Magnetization steps of spins 3/2 on a closed ladder of 5 rungs with crossed diagonals

All 10 sites have spin s = 3/2. H = Σ J Sᵢ·Sⱼ over 25 bonds:
J = 2 on 1–6, 2–7, 3–8, 4–9, 5–10
J = 1 on the path 1–2–…–10, 1–5, 1–7, 1–10, 2–6, 2–8, 3–7, 3–9, 4–8, 4–10, 5–9, 6–10
Bound the lowest energy E(S) of each total spin. With M the total Sᶻ, which M are provably the ground state's in H − hM?

Bounds on E(S) are rounded outwards (lower ones down, upper ones up). Gaps, steps and percentages come from the printed numbers.

The polarized state has E(15) = 20×2.25 + 5×4.5 = 67.5. A magnon Σ uᵢS⁻ᵢ lowers this by ε if εuᵢ = Σⱼ J sⱼ(uᵢ − uⱼ). Here Σⱼ J sⱼ is 9 on every site, which leads to ε(ε − 12)⁵(ε² − 15ε + 45)² = 0. The largest ε is 12 (5-fold). With each spin split into 2s spins 1/2, magnons are bosons whose hard cores and SᶻSᶻ repulsion (J > 0) only raise the energy, so E(15 − k) ≥ 67.5 − 12k, and ε is the saturation field. A mode with this ε has u = 1 on {1} and −1 on {6}, and 0 elsewhere. Another lives on {3,8}. No bond joins these sets, so the bound is attained for k ≤ 2, and M jumps by at least 2 at h = 12.

For S = 10, split H − 8M into solvable pieces, whose minima add up to a lower bound. S(A) sums the spins on the sites A. M′ is a piece's own M:
  0.5 S(1,2,6,7)² − 4M′ is least at spin 3: 0.5×12 − 4×3 = −6; likewise S(1,5,6,10)², S(2,3,7,8)², S(3,4,8,9)² and S(4,5,9,10)²
Bonds in several pieces get their full J: 2×1 = 2 on 1–6 (and bonds equivalent by symmetry). The pieces' fields total 2×4 = 8 on every site. Subtract the squares' s(s+1) terms, 37.5. The sum is −5×6 − 37.5 = −67.5, so at M = S, E(S) ≥ −67.5 + 8S.

A moment bound minimizes ⟨H⟩ requiring only ⟨O†O⟩ ≥ 0 for spin polynomials O of a given degree (at degree 3, scalars and vectors on connected sites), and that S² acts as S(S+1) in the moments used. From degree 2 it also uses two facts about a sector's lowest state: ⟨[H, Sᵢ·Sⱼ×Sₖ]⟩ = 0, and ⟨[O, [H, O]]⟩ ≥ 0 for O = Σ c Sᵢ·Sⱼ. At S = 10 the sizes are 3 (<0.1 s), 29 (<0.1 s) and 149 (0.2 s) moments. Certified bounds on E(S), with the pieces retuned for each S:
S | multiplets | magnons ≥ | pieces ≥ | degree 1 ≥ | degree 2 ≥ | degree 3 ≥ | trial ≤
14 | 9 | 55.50 | 55.50 | 46.49 | 54.89 | 55.28 | 55.50
13 | 45 | 43.50 | 43.50 | 35.29 | 43.09 | 43.38 | 43.50
12 | 165 | 31.50 | 32.50 | 24.89 | 32.09 | 32.31 | 32.51
11 | 485 | 19.50 | 22.50 | 15.29 | 21.89 | 22.02 | 22.51
10 | 1197 | 7.50 | 12.50 | 6.49 | 12.49 | 12.49 | 12.51
9 | 2553 | −4.50 | 4.50 | −1.51 | 3.89 | 3.89 | 4.51
8 | 4785 | −16.50 | −3.50 | −8.71 | −3.91 | −3.91 | −3.49
7 | 7965 | −28.50 | −10.50 | −15.11 | −10.91 | −10.91 | −10.49
6 | 11,845 | −40.50 | −16.50 | −20.71 | −17.11 | −17.11 | −16.49
5 | 15,753 | −52.50 | −22.50 | −25.51 | −22.51 | −22.51 | −22.49
4 | 18,657 | −64.50 | −26.50 | −29.51 | −27.11 | −27.11 | −26.49
3 | 19,425 | −76.50 | −30.50 | −32.71 | −30.91 | −30.89 | −30.49
2 | 17,225 | −88.50 | −33.50 | −35.11 | −33.91 | −33.87 | −33.49
1 | 11,925 | −100.50 | −35.50 | −36.71 | −36.10 | −36.05 | −35.49
0 | 4269 | −112.50 | −37.50 | −37.51 | −37.51 | −37.51 | −37.49

Relative to the spectrum's width, about 67.5 + 37.49 = 104.99, the worst gaps to the trial energies are 71% for magnons (at S = 0), mere rounding for pieces, 8.6% for degree 1 (at S = 14), 0.59% for degree 2 (at S = 4) and 0.59% for degree 3 (at S = 4).

M = S is lowest wherever its trial energy − hS is below the lower bound − hS′ of every other spin S′. That proves these steps below saturation:
  M = 0 between h = 0 and −35.5 + 37.49 = 1.99
  M = 2 between h = −33.49 + 35.5 = 2.01 and −30.5 + 33.49 = 2.99
  M = 3 between h = −30.49 + 33.5 = 3.01 and −26.5 + 30.49 = 3.99
  M = 5 between h = −22.49 + 26.5 = 4.01 and −16.5 + 22.49 = 5.99
  M = 7 between h = −10.49 + 16.5 = 6.01 and −3.5 + 10.49 = 6.99
  M = 8 between h = −3.49 + 10.5 = 7.01 and 4.5 + 3.49 = 7.99
  M = 10 between h = 12.51 − 4.5 = 8.01 and 22.5 − 12.51 = 9.99
  M = 12 between h = 32.51 − 22.5 = 10.01 and 43.5 − 32.51 = 10.99
  M = 13 between h = 43.5 − 32.5 = 11 and 55.5 − 43.5 = 12
The widest of these, at M = 0, spans 17% of the saturation field. The table leaves M = 1, 4, 6, 9 and 11 undecided.